Casimir inequalities for the spin-½ Heisenberg ladder with columnar dimerization

Each cell n ∈ ℤ has spins aₙ, bₙ, cₙ and dₙ of length ½ (ħ = 1), and

H = Σₙ [4 (aₙ·cₙ + bₙ·dₙ) + 2 (cₙ·aₙ₊₁ + dₙ·bₙ₊₁) + aₙ·bₙ + cₙ·dₙ].

Bound the ground-state energy per cell, e, in exact rationals by adding angular momenta.

Bounds and percentage ranges are rounded outwards (lower ends down, upper ends up). The gap and percentages come from the printed bounds.

Averaged over n, let x = ⟨aₙ·cₙ + bₙ·dₙ⟩/2, y = ⟨cₙ·aₙ₊₁ + dₙ·bₙ₊₁⟩/2 and z = ⟨aₙ·bₙ + cₙ·dₙ⟩/2, so that e = 8x + 4y + 2z. A block here is two groups of spins, with one coupling inside each and one between them. The pairs in a group of total length A add up to [A(A + 1) − Σs(s + 1)]/2, and groups of lengths A ≥ B have a scalar product in [−B(A + 1), AB]. A block's lowest level, averaged over its images under the lattice's symmetries, is a linear inequality on the means, and a linear program combines these.

Single bonds give x ≥ −3/4, y ≥ −3/4 and z ≥ −3/4, so e ≥ −6 − 3 − 3/2 = −21/2 = −10.5.

Blocks of three spins:
- c₁·(a₁ + a₂) ≥ −½×(1 + 1), so x + y ≥ −1 (the last optimum had −3/2).
- a₁·(b₁ + c₁) ≥ −½×(1 + 1), so x + z ≥ −1 (was −3/2).
Then e = 2x + 4(x + y) + 2(x + z) ≥ −3/2 − 4 − 2 = −15/2 = −7.5. An optimal point is x = −3/4, y = −1/4, z = −1/4. Such blocks of four, five or six gain nothing in x, y and z alone.

All two-group blocks of up to six among seven consecutive spins (ordered a₁, b₁, c₁, d₁, a₂, …), with 11 unknowns, stay at −15/2.

From above, take products of blocks in which two groups at full length are coupled to their least total spin. The projection theorem gives the moments, and a bond between blocks has their product. Periods of 1 and 2 cells were searched.
- Single spins, repeated every cell: point a₁, d₁ up and b₁, c₁ down. Then x = −1/4, y = −1/4 and z = −1/4, so e ≤ −7/2 = −3.5.
- Pairs, repeated every cell: couple a₁ with c₁ to a singlet, so that ⟨a₁·c₁⟩ = −3/4; likewise b₁ with d₁. Then x = −3/4, y = 0 and z = 0, so e ≤ −6.
- Up to five spins: nothing lower was found.

Numerically, weighted clusters of 13 spins certify e ≥ −6.359 (0.8 s for the best cluster tried), and a matrix-product state of bond dimension 32 certifies e ≤ −6.330 (1 s). The gap between the rational bounds −15/2 and −6 is 1.50, about 24% of |e| ≈ 6.330. By the numerical bounds, the rational lower bound's own error is 76 to 78% of that gap.

The matrix-product state has x = −0.69976, y = −0.12254 and z = −0.12136 (uncertified). Its excess over −15/2 is the sum of each inequality's slack times its multiplier:

inequality | slack | multiplier | product
x ≥ −3/4 | 0.05024 | 2 | 0.1005
x + y ≥ −1 | 0.17770 | 4 | 0.7108
x + z ≥ −1 | 0.17888 | 2 | 0.3578

These products, from the rounded means, add up to 1.1691.

With coupling J on the z bonds, e = 8x + 4y + 2Jz. Other blocks then matter too:
- c₁·(a₁ + d₁ + a₂) ≥ −½×(3/2 + 1), so x + y + z ≥ −5/4.

J | optimal x, y, z | e ≥
0 to 4 | −3/4, −1/4, −1/4 | −7 − (1/2)J
4 to 16 | −1/4, −1/4, −3/4 | −3 − (3/2)J